A sum of squares for the Ising model in a tilted field on a tetrahedron

Each site has a spin ½ with Pauli matrices X, Y, Z, and a string is a product of these. Enclose the lowest eigenvalue E₀ of
  (a) H = 3Z₁Z₂ + 3Z₁Z₃ + 3Z₁Z₄ + 3Z₂Z₃ + 3Z₂Z₄ + 3Z₃Z₄ − X₁ − X₂ − X₃ − X₄ − Z₁ − Z₂ − Z₃ − Z₄
  (b) H = −2Z₁Z₂ − 2Z₁Z₃ − 2Z₁Z₄ − 2Z₂Z₃ − 2Z₂Z₄ − 2Z₃Z₄ − 5X₁ − 5X₂ − 5X₃ − 5X₄ − Z₁ − Z₂ − Z₃ − Z₄
  (c) H = −2Z₁Z₂ − 2Z₁Z₃ − 2Z₁Z₄ − 2Z₂Z₃ − 2Z₂Z₄ − 2Z₃Z₄ − X₁ − X₂ − X₃ − X₄ − 2Z₁ − 2Z₂ − 2Z₃ − 2Z₄

Bounds are rounded outwards (lower ones down, upper ones up). Percentages come from the rounded numbers as printed.

(a) Giving each term its own lowest eigenvalue, E₀ ≥ −26. The aim is to write the energy as a constant plus squares A†A, whose means cannot be negative. H is unchanged by the site permutations (1 2 3 4) and (1 2). Average the ground state over the group that these generate, and write ≃ between operators that then have equal means. Then H ≃ 18Z₁Z₂ − 4X₁ − 4Z₁. In A†A, two strings with real coefficients leave a cross term only if they commute, and a relative factor i reverses that. Take
  A₁ = 8 + 5Z₁Z₃ + 6Z₂Z₃ + 5Z₃Z₄ − 6X₃ − 2Z₃
    A₁² = 190 + 80Z₁Z₃ + 96Z₂Z₃ + 80Z₃Z₄ − 96X₃ − 32Z₃ + 60Z₁Z₂ + 50Z₁Z₄ − 20Z₁ + 60Z₂Z₄ − 24Z₂ − 20Z₄ ≃ 190 + 426Z₁Z₂ − 96X₁ − 96Z₁
Let W = A₁², and compare it with the energy term by term:
operator | coefficient in W | in 24H
Z₁Z₂ | 426 | 432
X₁ | −96 | −96
Z₁ | −96 | −96
1 | 190 | 0
So 24H ≃ W − 190 + 6Z₁Z₂. As ⟨W⟩ ≥ 0 and no string's mean exceeds 1 in size, E₀ ≥ (−190 − 6)/24 = −49/6 ≥ −8.1667.

For an upper bound, take these blocks side by side (unnormalized, with Z = 1 on ↑):
  2|↑↑⟩ + 5|↑↓⟩ + 5|↓↑⟩ + |↓↓⟩ on sites 1 and 3, with ⟨X₁⟩ = ⟨X₃⟩ = 6/11, ⟨Z₁⟩ = ⟨Z₃⟩ = 3/55, ⟨Z₁Z₃⟩ = −9/11
  |↑↑⟩ + 3|↑↓⟩ + 3|↓↑⟩ + |↓↓⟩ on sites 2 and 4, with ⟨X₂⟩ = ⟨X₄⟩ = 3/5, ⟨Z₂⟩ = ⟨Z₄⟩ = 0, ⟨Z₂Z₄⟩ = −4/5
A term's mean is the product of its parts' means in the blocks. This gives ⟨H⟩ = 3·(−9/11) + 3·(−4/5) − 6/11 − 3/5 − 6/11 − 3/5 − 3/55 − 3/55 = −399/55 ≤ −7.2545.

Hence −8.1667 ≤ E₀ ≤ −7.2545, a gap of 13% of the trial energy's depth below the spectrum's mean (at 0). Numerically (uncertified) E₀ ≈ −7.7119, so the upper bound has 50% of the slack.

(b) Term by term, E₀ ≥ −36. Average as before. Then H ≃ −12Z₁Z₂ − 20X₁ − 4Z₁. Take
  A₁ = 10 − 2Z₁Z₂ − 2Z₁Z₃ − 2Z₁Z₄ − 8X₁ − 2Z₁ − iY₁ + iY₂ + iY₃ + iY₄
    A₁†A₁ = 184 − 40Z₁Z₂ − 40Z₁Z₃ − 40Z₁Z₄ − 156X₁ − 56Z₁ + 8Z₂Z₃ + 8Z₂Z₄ + 8Z₂ + 4X₁Z₂ − 4Z₁X₂ + 8Z₃Z₄ + 8Z₃ + 4X₁Z₃ − 4Z₁X₃ + 8Z₄ + 4X₁Z₄ − 4Z₁X₄ − 2Y₁Y₂ − 2Y₁Y₃ − 2Y₁Y₄ + 2Y₂Y₃ + 2Y₂Y₄ + 2Y₃Y₄ ≃ 184 − 96Z₁Z₂ − 156X₁ − 32Z₁
Let W = A₁†A₁:
operator | in W | in 8H
Z₁Z₂ | −96 | −96
X₁ | −156 | −160
Z₁ | −32 | −32
1 | 184 | 0
So 8H ≃ W − 184 − 4X₁. Thus E₀ ≥ (−184 − 4)/8 = −47/2 = −23.5.

For an upper bound, take these blocks side by side:
  5|↑↑⟩ + 2|↑↓⟩ + 2|↓↑⟩ + |↓↓⟩ on sites 1 and 3, with ⟨X₁⟩ = ⟨Z₁⟩ = ⟨X₃⟩ = ⟨Z₃⟩ = 12/17, ⟨Z₁Z₃⟩ = 9/17
  5|↑↑⟩ + 2|↑↓⟩ + 2|↓↑⟩ + |↓↓⟩ on sites 2 and 4, with ⟨X₂⟩ = ⟨Z₂⟩ = ⟨X₄⟩ = ⟨Z₄⟩ = 12/17, ⟨Z₂Z₄⟩ = 9/17
This gives ⟨H⟩ = −2·(12/17)·(12/17) − 2·(9/17) − 2·(12/17)·(12/17) − 2·(12/17)·(12/17) − 2·(9/17) − 2·(12/17)·(12/17) − 5·(12/17) − 5·(12/17) − 5·(12/17) − 5·(12/17) − 12/17 − 12/17 − 12/17 − 12/17 = −6660/289 ≤ −23.0449.

Hence −23.5 ≤ E₀ ≤ −23.0449, a gap of 2.0% of the trial energy's depth below the spectrum's mean (at 0). Numerically E₀ ≈ −23.3480, so the upper bound has 67% of the slack.

(c) Term by term, E₀ ≥ −24. Average as before. Then H ≃ −12Z₁Z₂ − 4X₁ − 8Z₁. Take
  A₁ = 3 − 6Z₂ + 3Z₄ + iY₂
    A₁†A₁ = 55 − 36Z₂ + 18Z₄ − 36Z₂Z₄ − 12X₂ ≃ 55 − 18Z₁ − 36Z₁Z₂ − 12X₁
Let W = A₁†A₁:
operator | in W | in 3H
Z₁Z₂ | −36 | −36
X₁ | −12 | −12
Z₁ | −18 | −24
1 | 55 | 0
So 3H ≃ W − 55 − 6Z₁. Thus E₀ ≥ (−55 − 6)/3 = −61/3 ≥ −20.3334.

For an upper bound, take the state with Z₁ = Z₂ = Z₃ = Z₄ = 1. Only products of the fixed strings have nonzero means, so ⟨Z₁Z₂⟩ = ⟨Z₁Z₃⟩ = ⟨Z₁Z₄⟩ = ⟨Z₂Z₃⟩ = ⟨Z₂Z₄⟩ = ⟨Z₃Z₄⟩ = 1, ⟨X₁⟩ = ⟨X₂⟩ = ⟨X₃⟩ = ⟨X₄⟩ = 0. This gives ⟨H⟩ = −2 − 2 − 2 − 2 − 2 − 2 − 2 − 2 − 2 − 2 = −20.

Hence −20.3334 ≤ E₀ ≤ −20, a gap of 1.7% of the trial energy's depth below the spectrum's mean (at 0). Numerically E₀ ≈ −20.2500, so the upper bound has 75% of the slack.